Seven pairs in 14 levels of a triaxial oscillator, with constant pairing

A grain has 14 twofold levels at ε₁, …, ε₁₄ = 0, 0.8, 2.4, 3.2, 4.9, 5.7, 5.7, 8.1, 8.1, 8.9, 10.6, 11.4, 11.4, 13. With b_i† creating a pair in level i and n_i = b_i†b_i = 0 or 1, H = Σ 2ε_i n_i − Σ G_ij b_i†b_j, where G_ij = 0.8 for all i and j. Bound the lowest energy E of 14 electrons that are all paired (3,432 states).

Bounds are rounded outwards (lower ones down, upper ones up). Gaps come from the printed numbers.

The best single filling of seven levels gives E ≤ 45.4 − 5.6 = 39.8. Second-order perturbation theory lowers that by 0.8²/4.8 + 0.8²/4.8 + 0.8²/4.8 + 0.8²/4.8 + … (49 terms) ≈ 2.765, to 37.035, which the bounds below show to be over E. ⟨H⟩ is linear in the positive matrix P_ij = ⟨b_i†b_j⟩ of trace 7, and a single pair's energies are ≥ −3.29, 0.84, 3.58, 5.76, …, so E ≥ 7·(−3.29) = −23.03. Yang's cap of 7·8/14 = 4 on P's eigenvalues gives E ≥ 4·(−3.29) + 3·0.84 ≥ −10.64.

Projected BCS gives E ≤ 30.339 and diagonalization gives E ≤ 30.257, a gain of 9.543 on the single filling, and gaps are shares of that. Minimizing ⟨H⟩ under more and more conditions that every state obeys (⪰ 0 marks a Gram matrix) gives lower bounds:
(1) P ⪰ 0, ⟨n_i⟩ ≤ 1 and Σ⟨n_i⟩ = 7 (105 moments, 40 ms): E ≥ −12.078, gap 444%. This optimum has |P(1,2)| = 1.00, above √((1 − ⟨n₁⟩)(1 − ⟨n₂⟩)) = √((1 − 1.00)(1 − 1.00)), which (2) forbids.
(2) Holes, ⟨b_i b_j†⟩ ⪰ 0 (105 moments, 50 ms): E ≥ 15.163, gap 158%.
(3) Positive density matrices for all 91 sets of two levels (196 moments, 0.3 s): E ≥ 15.163, no gain to these digits.
(4) ⟨n_i n_j⟩ ⪰ 0 and Σ_j ⟨n_i n_j⟩ = 7⟨n_i⟩ (196 moments, 0.3 s): E ≥ 29.878, gap 4.0%.
(5) The 28 matrices ⟨m b_i†b_j + (1 − m) b_j b_i†⟩ ⪰ 0, with m = n_k or 1 − n_k and i, j ≠ k (196 moments, 0.4 s): E ≥ 29.878, no gain to these digits.
(6) Both halves of (5) separately, with Σ_(k≠i,j) ⟨n_k b_i†b_j⟩ = 6 P_ij for i ≠ j (1,288 moments, 2 s): E ≥ 29.892, gap 3.8%.
At (5), dropping (2) gives 29.767, (3) gives 16.960 and (4) gives 24.768.

Some of the moments at some of these optima (uncertified), beside the trial states':
optimum | (1) | (2) | (4) | projected BCS | diagonalization
⟨n₁⟩ | 1.00 | 0.69 | 0.92 | 0.92 | 0.93
⟨n₄⟩ | 1.00 | 0.50 | 0.84 | 0.84 | 0.84
⟨n₅⟩ | 0.77 | 0.50 | 0.74 | 0.73 | 0.73
⟨n₆⟩ | 0.54 | 0.50 | 0.66 | 0.65 | 0.65
⟨n₇⟩ | 0.54 | 0.50 | 0.66 | 0.65 | 0.65
⟨n₈⟩ | 0.25 | 0.50 | 0.32 | 0.34 | 0.33
⟨n₉⟩ | 0.25 | 0.50 | 0.32 | 0.34 | 0.33
⟨n₁₀⟩ | 0.20 | 0.50 | 0.25 | 0.26 | 0.26
⟨n₁₁⟩ | 0.14 | 0.50 | 0.15 | 0.16 | 0.16
⟨n₁₄⟩ | 0.09 | 0.29 | 0.09 | 0.09 | 0.09
P(7,1) | 0.74 | 0.40 | 0.13 | 0.14 | 0.13
P(7,6) | 0.54 | 0.50 | 0.25 | 0.26 | 0.25
P(7,8) | 0.36 | 0.50 | 0.29 | 0.26 | 0.26
P(7,9) | 0.36 | 0.50 | 0.29 | 0.26 | 0.26
P(7,14) | 0.22 | 0.38 | 0.14 | 0.16 | 0.16
P's top eigenvalue | 7.00 | 6.47 | 2.74 | 2.74 | 2.73

So E is 29.892 to 30.257, with the lower bound from step (6), whose own certificate isn't printed. Other sectors are bounded by separate runs of step (6) and of the trial states. With levels 7 and 8 blocked by single electrons (energy 5.7 + 8.1) and six pairs in the rest, the total is 38.434 to 38.688. Breaking that pair changes the energy by 8.177 to 8.796, against 2.4 without interaction. With levels 6 and 8 blocked by single electrons (energy 5.7 + 8.1) and six pairs in the rest, the total is 38.434 to 38.688. Breaking that pair changes the energy by 8.177 to 8.796, against 2.4 without interaction.